Temple's bound with a proved gap for a 12-site piece of the triangular lattice in the Hubbard model

The sites, with one orbital each, lie on a triangular grid:

   1   2
 3       4   5
   6   7   8   9
10  11          12

The 17 nearest-neighbour bonds are 1–2, 4–5, 6–7–8–9, 10–11, 1–3, 2–4, 3–6, 4–7, 4–8, 5–8, 5–9, 6–10, 6–11, 7–11 and 9–12. The Hamiltonian is H = −t Σ hᵢⱼ + U Σ nᵢ↑nᵢ↓, where hᵢⱼ = Σσ (c†ᵢσ cⱼσ + h.c.) hops along a bond. Here t = 1 and U = 4, so energies are in units of t.

With five electrons and total spin 1/2, this finite lattice model has 8,580 multiplets, with energies E₀ ≤ E₁ ≤ …. We bound E₀ from both sides, using only products of the Hamiltonian with vectors.

Bounds are rounded outwards: lower ones (including Temple's ρ) down, and upper ones (the mean energies) up. Differences and percentages come from the printed numbers.

Temple's inequality says that a state with mean energy m and variance σ² gives E₀ ≥ m − σ²/(ρ − m), provided that m < ρ ≤ E₁. It follows from ⟨(H − E₀)(H − ρ)⟩ ≥ 0. A Ritz value for E₁ is an upper bound, so it can't serve as ρ. But the repulsion is positive, so no level Eⱼ falls as U grows, and at U = 0 all are known. The one-electron levels are −3.2961, −2.4307, −1.4994, −1.0380, −0.2549, 0, 0.6399, 1, 1.1884, 1.5781, 1.8727 and 2.2399. Listing their occupations from the lowest up, the free doublets begin:

level | occupations | energy
E₀ | 221 | −12.9530
E₁ | 2201 | −12.4916
E₂ | 212 | −12.0217
E₃ | 22001 | −11.7085
E₄–E₅ | 2111 | −11.5603
E₆ | 220001 | −11.4536
E₇ | 122 | −11.1563

The free E₁ gives ρ = −12.492, but at U = 4 the best trial state has m = −11.551104, which is above it. So start from E₇ ≥ −11.157 and raise U in steps, with the start and the steps planned from the numerical low spectrum up to the final U. Eⱼ ≥ x means that at most j levels lie below x, so finding i of them in a window under x leaves at most j − i below the window, there and at all larger U. Residuals verify each value to 10⁻⁴ (0.3 s in all, without the planning).

U | known | eigenvalues found below that | conclusion
0.45 | E₇ ≥ −11.157 | −11.1858 | E₆ ≥ −11.186
0.8 | E₆ ≥ −11.186 | −11.1952, −11.2420, −11.2991 | E₃ ≥ −11.300
1.55 | E₃ ≥ −11.300 | −11.3096 | E₂ ≥ −11.310
2.6 | E₂ ≥ −11.310 | −11.3343 | E₁ ≥ −11.335

So ρ = −11.335 is valid at U = 4, whereas such a chain from E₄ or E₆ is estimated to end near −11.60 or −11.62. The trial states are Lanczos vectors grown from the free ground doublet, which has Σ⟨nᵢ↑nᵢ↓⟩ = 0.004 + 0.009 + 0.014 + 0.057 + 0.054 + 0.110 + 0.050 + 0.081 + 0.034 + 0.033 + 0.075 + 0.001 = 0.522, and so m ≈ −12.9530 + 4×0.522. The tridiagonal matrix begins with −10.87, −1.67, 2.74, −0.30, −0.86 on its diagonal and 2.44, 3.15, 7.00, 4.58 beside it. Lehmann's bound is Temple's for the vector of the same Krylov space that makes it highest. Widths are shares of the 0.686 that m gains in all.

Lanczos steps | m ≥ E₀ | σ² | ρ − m | Temple | width | Lehmann | width
0 | −10.865 | 5.95 | −0.470 | no bound | – | no bound | –
1 | −11.4722 | 0.580 | 0.1372 | −15.7 | 616% | −15.5 | 587%
2 | −11.515 | 0.159 | 0.180 | −12.40 | 129% | −12.21 | 101%
3 | −11.536 | 0.0575 | 0.201 | −11.83 | 43% | −11.74 | 30%
4 | −11.543 | 0.0283 | 0.208 | −11.68 | 20% | −11.622 | 12%
6 | −11.548 | 0.00792 | 0.213 | −11.586 | 5.5% | −11.566 | 2.6%
8 | −11.5501 | 0.00305 | 0.2151 | −11.565 | 2.2% | −11.5555 | 0.79%
10 | −11.550808 | 0.001164 | 0.215808 | −11.5563 | 0.80% | −11.5527 | 0.28%
12 | −11.55101 | 0.000327 | 0.21601 | −11.5526 | 0.23% | −11.55163 | 0.090%
15 | −11.551091 | 0.000054 | 0.216091 | −11.55135 | 0.038% | −11.55120 | 0.016%
20 | −11.551104 | 0.0000024 | 0.216104 | −11.551116 | 0.0017% | −11.551110 | 0.00087%

Taking E₀ ≈ −11.551104, after three steps the upper bound is off by 0.015 and Temple's by 0.28. The inequality allows the admixed states to sit at ρ, 0.216 above E₀, while their typical excitation energy σ²/(m − E₀) is 0.0575/0.015 ≈ 3.8. The numerical E₁ ≈ −10.942 in place of ρ would narrow Temple's last bracket by a factor of 2.82. Temple's last bound is −11.551116, and Lehmann's best gives −11.551110 ≤ E₀ ≤ −11.551104. This doublet is nondegenerate, with the next at least 0.216104 higher.